A lower bound worked in full for AsF₂ with As–F1 at 3 Å, (5e, 4o)

The model geometry is C2v, with these bond lengths in Å: each As–F 1.74. Angle: F1–As–F2 97°. From there As–F1 is set to 3 Å, the pieces moving rigidly. H is the Coulomb Hamiltonian of 5 electrons in the 4 natural orbitals of a ²A″ CASSCF/cc-pVDZ solution, with 23 inner orbitals (17 a′, 6 a″) kept full.

Orbitals (Cs labels; main atomic weights):
1 (a′): mainly s; As 4s 78%, F1 2s 13%
2 (a′): σ(As–F1); F1 2p 57%, As 4p 41%
3 (a″): As 4pπ
4 (a′): σ*(As–F1); As 4p 55%, F1 2p 42%

With E_pq = Σ_σ a†_pσ a_qσ, and leaving out the constant energy of the nuclei and inner orbitals, H = Σ h_pq E_pq + ½ Σ (pq|rs)(E_pq E_rs − δ_qr E_ps). The integrals below, rounded to whole millihartrees (mEh), define this finite model, whose lower bounds say nothing about the continuum. Those not related to them by permutation symmetry are zero.
h₁₁ = −2120, h₂₂ = −1679, h₃₃ = −1525, h₄₄ = −1603, h₁₂ = 20, h₁₄ = 57, h₂₄ = 85
(11|11) = 406, (22|22) = 456, (33|33) = 396, (44|44) = 422, (11|22) = 315, (11|33) = 369, (11|44) = 336, (22|33) = 247, (22|44) = 432, (33|44) = 274
(12|12) = 45, (13|13) = 75, (14|14) = 57, (23|23) = 9, (24|24) = 234, (34|34) = 13
(11|12) = 6, (11|14) = −11, (11|24) = 46, (12|14) = 25, (12|22) = −22, (12|24) = 27, (12|33) = 12, (12|44) = −16, (13|23) = 3, (13|34) = −3, (14|22) = −15, (14|24) = 1, (14|33) = −10, (14|44) = −16, (22|24) = −161, (23|34) = 11, (24|33) = 88, (24|44) = −118

Enclose its lowest doublet energy E by a trial state and a certificate short enough to check.

Energy bounds are rounded outwards (lower ones down, upper ones up), and floors on eigenvalues and the certificate's constant are rounded down. Gaps come from the printed energies.

The determinant Φ with occupations |2210⟩ has E₀ = 2h₁₁ + 2h₂₂ + h₃₃ + (11|11) + (22|22) + 4(11|22) + 2(11|33) + 2(22|33) − 2(12|12) − (13|13) − (23|23) = −5943. These orthogonal functions have its spin:
E₄₂²Φ/2, with coupling to Φ (24|24) = 234, lies −2h₂₂ + 2h₄₄ − (22|22) + (44|44) − 4(11|22) + 4(11|44) − 2(22|33) + 2(33|44) + 2(12|12) − 2(14|14) + (23|23) − (34|34) = 228 above it
On Φ and these, H − E₀ has the lower triangle [0; 234, 228]. The coefficients 1, −0.63 give E ≤ −5943 − 204.3468/1.3969 ≤ −6089.28. Full CI, which is numerically exact, gives E ≤ −6096.934, so the correlation energy E₀ − E is 153.934 mEh.

On 5 electrons, H is a sum over pairs of K = (h + h′)/4 + v, where h and h′ act on the pair's two electrons and v is their repulsion. A doublet has on average 4 singlet and 6 triplet pairs. Each costs at least K's lowest eigenvalue for its spin (the D condition). The normalized pair 11 has 2×(−2120)/4 + 406 = −654.0, and 12 has (−2120 − 1679)/4 + 315 ± 45. Here are K's blocks, as rounded lower triangles, each with a floor on its eigenvalues that was proved by exact elimination.
Singlet 11, 12, 14, 22, 24, 33, 44: [−654.0; 15.6, −589.8; 4.6, 92.3, −537.8; 45.0, −24.0, 38.2, −383.5; 35.4, 26.3, −10.0, −197.6, −154.5; 75.0, 4.2, −4.2, 9.0, 15.6, −366.5; 57.0, 1.4, −2.5, 234.0, −136.8, 13.0, −379.5] ≥ −693.4
Singlet 13, 23, 34: [−467.3; 20.0, −545.0; 1.3, 120.3, −495.0] ≥ −644.1
Triplet 12, 14, 24: [−679.8; 42.3, −651.8; 27.8, −12.0, −622.5] ≥ −719.5
Triplet 13, 23, 34: [−617.3; 14.0, −563.0; −7.3, −98.3, −521.0] ≥ −644.1
So E ≥ −4×693.4 − 6×719.5 = −7090.6, a gap of 646% of the correlation energy.

Holes give the Q condition. The full shell has the Fock elements F₁₁ = −2120 + 406 + 2×315 − 45 + 2×369 − 75 + 2×336 − 57 = 149, F₂₂ = −1679 + 456 + 2×315 − 45 + 2×247 − 9 + 2×432 − 234 = 477, F₃₃ = −1525 + 396 + 2×369 − 75 + 2×247 − 9 + 2×274 − 13 = 554, F₄₄ = −1603 + 422 + 2×336 − 57 + 2×432 − 234 + 2×274 − 13 = 599, F₁₂ = −8, F₁₄ = −44 and F₂₄ = 38, and the energy tr(h + F) = −5148. Its 3 holes have −F for h and the same repulsion, and form 1.5 singlet and 1.5 triplet pairs.
Singlet 11, 12, 14, 22, 24, 33, 44: [257.0; 14.1, 47.0; 15.6, 52.0, 19.0; 45.0, −25.5, 38.2, −21.0; 35.4, 34.0, −11.0, −254.6, 128.0; 75.0, 4.2, −4.2, 9.0, 15.6, −158.0; 57.0, 1.4, 8.5, 234.0, −193.7, 13.0, −177.0] ≥ −348.4
Singlet 13, 23, 34: [92.5; 19.0, −259.5; 9.0, 80.0, −289.5] ≥ −356.0
Triplet 12, 14, 24: [−43.0; 2.0, −95.0; 20.0, −13.0, −340.0] ≥ −342.1
Triplet 13, 23, 34: [−57.5; 13.0, −277.5; −15.0, −58.0, −315.5] ≥ −357.7
So E ≥ −5148 − 1.5×356.0 − 1.5×357.7 ≥ −6218.6, a gap of 79%.

Subtracting squares first does better. Let γ_pq = ⟨E_pq⟩ and Γ_pq,rs = Σ_στ ⟨a†_pσ a†_qτ a_sτ a_rσ⟩ = Γ_qp,sr = Γ_rs,pq in a real state, so that ⟨H⟩ = Σ h_pq γ_pq + ½ Σ (pr|qs) Γ_pq,rs. ‖B‖² is ⟨B†B⟩ summed over any spin components, P†_pq = a†_p↑a†_q↓ + a†_q↑a†_p↓ (one term if p = q), and σ_pq = a†_p σ a_q with Pauli's matrices.
s₁ = ‖P†₂₂ − 0.85P†₂₄ + 0.6P†₄₄ + 0.02P†₁₂‖² = 2.8058 − 0.0004γ₁₁ − 1.7229γ₂₂ − 1.0825γ₄₄ − 0.04γ₁₂ + 0.034γ₁₄ + 2.72γ₂₄ + 0.0004Γ₁₂,₁₂ + 0.0004Γ₁₂,₂₁ + 0.5Γ₂₂,₂₂ + 0.7225Γ₂₄,₂₄ + 0.7225Γ₂₄,₄₂ + 0.18Γ₄₄,₄₄ + 0.04Γ₁₂,₂₂ − 0.034Γ₁₂,₂₄ − 0.034Γ₁₂,₄₂ + 0.024Γ₁₂,₄₄ − 1.7Γ₂₂,₂₄ + 0.6Γ₂₂,₄₄ − 1.02Γ₂₄,₄₄
s₂ = ‖σ₁₁ − 0.05σ₁₂‖² = 3γ₁₁ + 0.0075γ₂₂ − 0.3γ₁₂ − 3Γ₁₁,₁₁ − 0.005Γ₁₂,₁₂ − 0.0025Γ₁₂,₂₁ + 0.3Γ₁₁,₁₂
s₃ = ‖P†₁₁ + 0.31P†₄₄ + 0.23P†₂₂‖² = 1.149 − γ₁₁ − 0.0529γ₂₂ − 0.0961γ₄₄ + 0.5Γ₁₁,₁₁ + 0.02645Γ₂₂,₂₂ + 0.04805Γ₄₄,₄₄ + 0.23Γ₁₁,₂₂ + 0.31Γ₁₁,₄₄ + 0.0713Γ₂₂,₄₄
s₄ = ‖P†₁₁ + 0.19P†₃₃‖² = 1.0361 − γ₁₁ − 0.0361γ₃₃ + 0.5Γ₁₁,₁₁ + 0.01805Γ₃₃,₃₃ + 0.19Γ₁₁,₃₃
s₅ = ‖E₂₄ + 0.75E₃₃ + 0.74E₄₂ + 0.57E₁₂‖² = 0.8725γ₂₂ + 0.5625γ₃₃ + γ₄₄ + 0.3249Γ₁₂,₂₁ + 1.5476Γ₂₄,₄₂ + 0.5625Γ₃₃,₃₃ + 0.8436Γ₁₂,₂₄ + 0.855Γ₁₃,₂₃ + 1.14Γ₁₄,₂₂ + 1.48Γ₂₂,₄₄ + 2.61Γ₂₃,₄₃
s₆ = ‖P†₁₃ + 0.04P†₂₃‖² = 2.0032 − γ₁₁ − 0.0016γ₂₂ − 1.0016γ₃₃ − 0.08γ₁₂ + Γ₁₃,₁₃ + Γ₁₃,₃₁ + 0.0016Γ₂₃,₂₃ + 0.0016Γ₂₃,₃₂ + 0.08Γ₁₃,₂₃ + 0.08Γ₁₃,₃₂
s₇ = ‖P†₁₄ + 0.51P†₁₂‖² = 2.5202 − 1.2601γ₁₁ − 0.2601γ₂₂ − γ₄₄ − 1.02γ₂₄ + 0.2601Γ₁₂,₁₂ + 0.2601Γ₁₂,₂₁ + Γ₁₄,₁₄ + Γ₁₄,₄₁ + 1.02Γ₁₂,₁₄ + 1.02Γ₁₂,₄₁
s₈ = ‖P†₁₂ − 0.43P†₂₂ + 0.41P†₄₄ − 0.19P†₂₄‖² = 2.4252 − γ₁₁ − 1.221γ₂₂ − 0.2042γ₄₄ + 0.86γ₁₂ + 0.38γ₁₄ − 0.0076γ₂₄ + Γ₁₂,₁₂ + Γ₁₂,₂₁ + 0.09245Γ₂₂,₂₂ + 0.0361Γ₂₄,₂₄ + 0.0361Γ₂₄,₄₂ + 0.08405Γ₄₄,₄₄ − 0.86Γ₁₂,₂₂ − 0.38Γ₁₂,₂₄ − 0.38Γ₁₂,₄₂ + 0.82Γ₁₂,₄₄ + 0.1634Γ₂₂,₂₄ − 0.1763Γ₂₂,₄₄ − 0.1558Γ₂₄,₄₄

In ⟨H⟩ − 152s₁ − 95.2s₂ − 256s₃ − 369.2s₄ − 40s₅ − 72.4s₆ − 51.7s₇ − 14s₈, these coefficients change:
constant: −2.8058×152 − 1.149×256 − 1.0361×369.2 − 2.0032×72.4 − 2.5202×51.7 − 2.4252×14 ≥ −1412.44
γ₁₁: −2120 + 0.0004×152 − 3×95.2 + 256 + 369.2 + 72.4 + 1.2601×51.7 + 14 ≈ −1628.79
γ₂₂: −1679 + 1.7229×152 − 0.0075×95.2 + 0.0529×256 − 0.8725×40 + 0.0016×72.4 + 0.2601×51.7 + 1.221×14 ≈ −1408.53
γ₃₃: −1525 + 0.0361×369.2 − 0.5625×40 + 1.0016×72.4 ≈ −1461.66
γ₄₄: −1603 + 1.0825×152 + 0.0961×256 − 40 + 51.7 + 0.2042×14 ≈ −1399.3
γ₁₂: 40 + 0.04×152 + 0.3×95.2 + 0.08×72.4 − 0.86×14 ≈ 68.39
γ₁₄: 114 − 0.034×152 − 0.38×14 ≈ 103.51
γ₂₄: 170 − 2.72×152 + 1.02×51.7 + 0.0076×14 ≈ −190.6
Γ₁₁,₁₁: 203 + 3×95.2 − 0.5×256 − 0.5×369.2 = 176
Γ₁₂,₁₂: 315 − 0.0004×152 + 0.005×95.2 − 0.2601×51.7 − 14 ≈ 287.97
Γ₁₂,₂₁: 45 − 0.0004×152 + 0.0025×95.2 − 0.3249×40 − 0.2601×51.7 − 14 ≈ 4.73
Γ₁₃,₁₃: 369 − 72.4 = 296.6
Γ₁₃,₃₁: 75 − 72.4 = 2.6
Γ₁₄,₁₄: 336 − 51.7 = 284.3
Γ₁₄,₄₁: 57 − 51.7 = 5.3
Γ₂₂,₂₂: 228 − 0.5×152 − 0.02645×256 − 0.09245×14 ≈ 143.93
Γ₂₃,₂₃: 247 − 0.0016×72.4 ≈ 246.88
Γ₂₃,₃₂: 9 − 0.0016×72.4 ≈ 8.88
Γ₂₄,₂₄: 432 − 0.7225×152 − 0.0361×14 ≈ 321.67
Γ₂₄,₄₂: 234 − 0.7225×152 − 1.5476×40 − 0.0361×14 ≈ 61.77
Γ₃₃,₃₃: 198 − 0.01805×369.2 − 0.5625×40 ≈ 168.84
Γ₄₄,₄₄: 211 − 0.18×152 − 0.04805×256 − 0.08405×14 ≈ 170.16
Γ₁₁,₁₂: 12 − 0.3×95.2 = −16.56
Γ₁₁,₂₂: 45 − 0.23×256 = −13.88
Γ₁₁,₃₃: 75 − 0.19×369.2 ≈ 4.85
Γ₁₁,₄₄: 57 − 0.31×256 = −22.36
Γ₁₂,₁₄: 92 − 1.02×51.7 ≈ 39.27
Γ₁₂,₂₂: −44 − 0.04×152 + 0.86×14 = −38.04
Γ₁₂,₂₄: 54 + 0.034×152 − 0.8436×40 + 0.38×14 ≈ 30.74
Γ₁₂,₄₁: 50 − 1.02×51.7 ≈ −2.73
Γ₁₂,₄₂: −30 + 0.034×152 + 0.38×14 ≈ −19.51
Γ₁₂,₄₄: 2 − 0.024×152 − 0.82×14 ≈ −13.13
Γ₁₃,₂₃: 24 − 0.855×40 − 0.08×72.4 ≈ −15.99
Γ₁₃,₃₂: 6 − 0.08×72.4 ≈ 0.21
Γ₁₄,₂₂: 54 − 1.14×40 = 8.4
Γ₂₂,₂₄: −322 + 1.7×152 − 0.1634×14 ≈ −65.89
Γ₂₂,₄₄: 234 − 0.6×152 − 0.0713×256 − 1.48×40 + 0.1763×14 ≈ 67.82
Γ₂₃,₄₃: 176 − 2.61×40 = 71.6
Γ₂₄,₄₄: −236 + 1.02×152 + 0.1558×14 ≈ −78.78
Sharing each, unrounded, among its equal moments gives new integrals, and a new K.
Singlet 11, 12, 14, 22, 24, 33, 44: [−462.40; 0.38, −466.63; 2.74, −5.56, −467.42; −13.88, −14.81, 5.94, −416.40; 35.36, 18.56, −6.45, −80.28, −318.51; 4.85, 4.24, −4.24, 9.00, 15.56, −393.16; −22.36, −9.28, −4.33, 67.82, −89.40, 13.00, −359.32] ≥ −473.92
Singlet 13, 23, 34: [−473.41; 0.66, −461.78; −0.06, 22.98, −428.24] ≥ −474.06
Triplet 12, 14, 24: [−476.10; −2.82, −478.02; 12.19, −8.45, −442.05] ≥ −480.08
Triplet 13, 23, 34: [−478.61; 0.45, −479.55; −5.94, −0.98, −454.24] ≥ −480.08
So E ≥ −1412.44 − 4×474.06 − 6×480.08 = −6189.16, a gap of 60%, and with the short trial state −6189.16 ≤ E ≤ −6089.28.

What each square buys, with the weights optimized afresh each time:
square | E ≥ with those up to it | E ≥ with all but it
s₁ | −6917 | −6618
s₂ | −6673 | −6540
s₃ | −6556 | −6337
s₄ | −6502 | −6371
s₅ | −6338 | −6407
s₆ | −6314 | −6320
s₇ | −6215.5 | −6302
s₈ | −6187.9 | −6215.5

A semidefinite program over all squares of aa, a†a† and a†a (DQG) certifies −6099.56 (a gap of 1.7%, in 0.02 s). Adding T1 and T2′, the sums of two squares of cubic operators whose three-electron terms cancel, gives −6096.935 (exact but for rounding).